A rational local energy for a sech-type well on the line

(a) A particle on the line has H = −d²/dx² + V with V = −4 sech⁶x (ħ²/2m = 1). E₀ is its lowest energy. Bound E₀ by Barta's inequality, with a polynomial factor in the positive function, and by a trial state.
(b) As in (a), with V = −8 sech⁶x.
(c) As in (a), with V = −12 sech⁶x.

Bounds are rounded outwards (lower ones down, upper ones up). Gaps and percentages come from the rounded numbers as printed.

(a) The ground state has no node, so work among even states. Put y = sech²x ∈ (0, 1], so that y′ = −2y tanh x, tanh²x = 1 − y and V = −4y³.

If ψ > 0 and U = Hψ/ψ, the energy of any gψ is ∫ψ²(g′² + Ug²), so E₀ ≥ inf U.

Take ψ = φ = (sech x)^(3/2). Then
  ψ′/φ = −(3/2) tanh x
  ψ″/φ = 9/4 − 15y/4
  U = −9/4 + 15y/4 − 4y³
  U + 5/2 = 1/4 + 15y/4 − 4y³ = (1 − y)(1/4 + 4y + 4y²) ≥ 0
so E₀ ≥ −5/2 = −2.5.

Take ψ = (1 + 5y/4)φ with φ = sech x. Then
  ψ′/φ = (−1 − 15y/4) tanh x
  ψ″/φ = 1 + 37y/4 − 15y²
  U = (−1 − 37y/4 + 15y² − 4y³ − 5y⁴)/(1 + 5y/4)
  (4 + 5y)(U + 17/9) = 32/9 − 248y/9 + 60y² − 16y³ − 20y⁴ = (1 − y)[(y − 1/3)²(71/6 + 20y) + (75/2)(y − 11/45)²] ≥ 0
so E₀ ≥ −17/9 > −1.889.

Upper bound, from the last function. Averaging over the normalized φ², ⟨yⁿ⁺¹⟩/⟨yⁿ⟩ = 2(n + 1)/(2n + 3), so ⟨y⟩ = 2/3, ⟨y²⟩ = 8/15, ⟨y³⟩ = 16/35, ⟨y⁴⟩ = 128/315 and ⟨y⁵⟩ = 256/693. Then
  norm = ⟨1 + 5y/2 + 25y²/16⟩ = 1 + 5/3 + 5/6 = 7/2
  kinetic = ⟨1 + 13y/2 + 105y²/16 − 225y³/16⟩ = 1 + 13/3 + 7/2 − 45/7 = 101/42
  potential = ⟨−4y³ − 10y⁴ − 25y⁵/4⟩ = −64/35 − 256/63 − 1600/693 = −9472/1155
and E₀ ≤ (101/42 − 9472/1155)/(7/2) = −4463/2695 < −1.656.

So −1.889 ≤ E₀ ≤ −1.656, a gap of 14% of the binding energy. Numerically (uncertified) E₀ ≈ −1.6578. On the same scale the lower bounds −2.500 and −1.889 miss it by 51% and 14%, and the upper by 0.11%.

(b) Put y = sech²x ∈ (0, 1], so that y′ = −2y tanh x, tanh²x = 1 − y and V = −8y³.

Take ψ = φ = (sech x)^(7/3). Then
  ψ′/φ = −(7/3) tanh x
  ψ″/φ = 49/9 − 70y/9
  U = −49/9 + 70y/9 − 8y³
  U + 17/3 = 2/9 + 70y/9 − 8y³ = (1 − y)(2/9 + 8y + 8y²) ≥ 0
so E₀ ≥ −17/3 > −5.667.

Take ψ = (1 + 4y/3)φ with φ = sech²x. Then
  ψ′/φ = (−2 − 16y/3) tanh x
  ψ″/φ = 4 + 46y/3 − 80y²/3
  U = (−4 − 46y/3 + 80y²/3 − 8y³ − 32y⁴/3)/(1 + 4y/3)
  (3 + 4y)(U + 34/7) = 18/7 − 186y/7 + 80y² − 24y³ − 32y⁴ = (1 − y)[56(y − 3/14)² + 32y³] ≥ 0
so E₀ ≥ −34/7 > −4.858.

Upper bound, from the last function. Averaging over the normalized φ², ⟨yⁿ⁺¹⟩/⟨yⁿ⟩ = 2(n + 2)/(2n + 5), so ⟨y⟩ = 4/5, ⟨y²⟩ = 24/35, ⟨y³⟩ = 64/105, ⟨y⁴⟩ = 128/231 and ⟨y⁵⟩ = 512/1001. Then
  norm = ⟨1 + 8y/3 + 16y²/9⟩ = 1 + 32/15 + 128/105 = 457/105
  kinetic = ⟨4 + 52y/3 + 64y²/9 − 256y³/9⟩ = 4 + 208/15 + 512/105 − 16384/945 = 5108/945
  potential = ⟨−8y³ − 64y⁴/3 − 128y⁵/9⟩ = −512/105 − 8192/693 − 65536/9009 = −359936/15015
and E₀ ≤ (5108/945 − 359936/15015)/(457/105) < −4.265.

So −4.858 ≤ E₀ ≤ −4.265, a gap of 16% of the zero-point energy (3.73). Numerically (uncertified) E₀ ≈ −4.2750. On the same scale the lower bounds −5.667 and −4.858 miss it by 37% and 16%, and the upper by 0.27%.

(c) Put y = sech²x ∈ (0, 1], so that y′ = −2y tanh x, tanh²x = 1 − y and V = −12y³.

Take ψ = φ = sech³x. Then
  ψ′/φ = −3 tanh x
  ψ″/φ = 9 − 12y
  U = −9 + 12y − 12y³
  U + 9 = 12y − 12y³ = y(1 − y)(12 + 12y) ≥ 0
so E₀ ≥ −9.

Take ψ = (1 + 2y)φ with φ = (sech x)^(5/2). Then
  ψ′/φ = (−5/2 − 9y) tanh x
  ψ″/φ = 25/4 + 127y/4 − 99y²/2
  U = (−25/4 − 127y/4 + 99y²/2 − 12y³ − 24y⁴)/(1 + 2y)
  (1 + 2y)(U + 49/6) = 23/12 − 185y/12 + 99y²/2 − 12y³ − 24y⁴ = (1 − y)[(2187/92)(y − 23/81)² + 1125y²/92 + 24y³] ≥ 0
so E₀ ≥ −49/6 > −8.17.

Upper bound, from the last function. Averaging over the normalized φ², ⟨yⁿ⁺¹⟩/⟨yⁿ⟩ = (2n + 5)/(2(n + 3)), so ⟨y⟩ = 5/6, ⟨y²⟩ = 35/48, ⟨y³⟩ = 21/32, ⟨y⁴⟩ = 77/128 and ⟨y⁵⟩ = 143/256. Then
  norm = ⟨1 + 4y + 4y²⟩ = 1 + 10/3 + 35/12 = 29/4
  kinetic = ⟨25/4 + 155y/4 + 36y² − 81y³⟩ = 25/4 + 775/24 + 105/4 − 1701/32 = 1117/96
  potential = ⟨−12y³ − 48y⁴ − 48y⁵⟩ = −63/8 − 231/8 − 429/16 = −1017/16
and E₀ ≤ (1117/96 − 1017/16)/(29/4) = −4985/696 < −7.16.

So −8.17 ≤ E₀ ≤ −7.16, a gap of 21% of the zero-point energy (4.81). Numerically (uncertified) E₀ ≈ −7.194. On the same scale the lower bounds −9.00 and −8.17 miss it by 38% and 20%, and the upper by 0.71%.